Ground state of a quantum graph with one independent loop and five Dirichlet ends

The wires are AB, AC, AD, BH, CE, EF, EG, EH, BO, CO, FO, FO, HO of length 1. On each, the Hamiltonian is −d²/dx². At an end marked O, ψ = 0. At the vertices A to H, ψ is continuous and its outgoing slopes add up to zero. Bound the lowest level λ₁.

Bounds are rounded outwards (lower ones down, upper ones up), and the tabulated energies are rounded up. Gaps come from the printed bounds.

The total length is 13, and cutting AD or EG would isolate a part from O, so rearrangement onto an interval with one free end gives λ₁ ≥ π²/676 ≥ 0.0146.

The torsion function w solves −w″ = 1. Its vertex values, named after the vertices, obey Σ(own − neighbour's)/ℓ = Σℓ/2, summed over a vertex's wires, of lengths ℓ:

6A − 2B − 2C − 2D = 3
−2A + 6B − 2H = 3
−2A + 6C − 2E = 3
−2A + 2D = 1
−C + 4E − F − G − H = 2
−2E + 6F = 3
−2E + 2G = 1
−2B − 2E + 6H = 3

So (A, B, C, D, E, F, G, H) = (1197, 825, 901, 1364, 1005, 502, 1172, 777)/334.

wire | ℓ | w, with x from the first end | maximum | ∫w | ∫w²
AB | 1 | 1197/334 − 205x/334 − x²/2 | 3.584 at A | 3.110 | 9.779
AC | 1 | 1197/334 − 129x/334 − x²/2 | 3.584 at A | 3.224 | 10.461
AD | 1 | 1197/334 + x − x²/2 | 4.084 at D | 3.917 | 15.366
BH | 1 | 825/334 + 119x/334 − x²/2 | 2.534 at x = 119/334 | 2.482 | 6.161
CE | 1 | 901/334 + 271x/334 − x²/2 | 3.027 at x = 271/334 | 2.937 | 8.633
EF | 1 | 1005/334 − 168x/167 − x²/2 | 3.009 at E | 2.339 | 5.663
EG | 1 | 1005/334 + x − x²/2 | 3.509 at G | 3.342 | 11.193
EH | 1 | 1005/334 − 61x/334 − x²/2 | 3.009 at E | 2.751 | 7.608
BO | 1 | 825/334 − 329x/167 − x²/2 | 2.470 at B | 1.318 | 2.248
CO | 1 | 901/334 − 367x/167 − x²/2 | 2.698 at C | 1.432 | 2.659
FO | 1 | 251/167 − 335x/334 − x²/2 | 1.503 at F | 0.835 | 0.887
FO | 1 | 251/167 − 335x/334 − x²/2 | 1.503 at F | 0.835 | 0.887
HO | 1 | 777/334 − 305x/167 − x²/2 | 2.326 at H | 1.247 | 2.006

For a positive function, the least value of −w″/w is a lower bound (Barta), so λ₁ ≥ 1/max w ≥ 0.2448. As a trial state, w gives λ₁ ≤ ∫w/∫w² ≈ 29.769/83.551, at most 0.3563.

Grounding one more vertex (ψ = 0 there) gives a lowest level of at most λ₂. The new torsion function peaks at 2.670 for A, 82/29 for B, 2.326 for C, 43/14 for D, 3.016 for E, 23/6 for F, 3.638 for G and 29/9 for H. With C grounded it has A = 325/178, B = 147/89, D = 207/89, E = 309/178, F = 96/89, G = 199/89, H = 145/89 and peaks at D, so Barta gives λ₂ ≥ 0.429.

With more digits, the energy of w is 29.76896/83.55111 ≈ 0.356296, and its variance is 13/83.55111 − 0.356296² ≈ 0.02865. Temple's bound is 0.356296 − 0.02865/(0.429 − 0.356296), which leaves nothing. Each further step solves −v″ = w and replaces w by v. The table gives its energy and variance, and Temple's bound both with λ₂ ≥ 0.429 and with λ₂ ≥ 0.793, which an exact count of levels proves.

step | upper | variance | lower, with 0.429 | with 0.793 | smaller gap/upper | time so far
1 | 0.3563 | 0.02865 | no bound | 0.2906 | 18% | <1 ms
2 | 0.3473 | 0.00056 | 0.3404 | 0.3460 | 0.37% | 3 ms
3 | 0.3465654 | 6.5×10⁻⁵ | 0.34577 | 0.34641 | 0.045% | 5 ms
4 | 0.3464554 | 1.14×10⁻⁵ | 0.346317 | 0.346429 | 0.0076% | 7 ms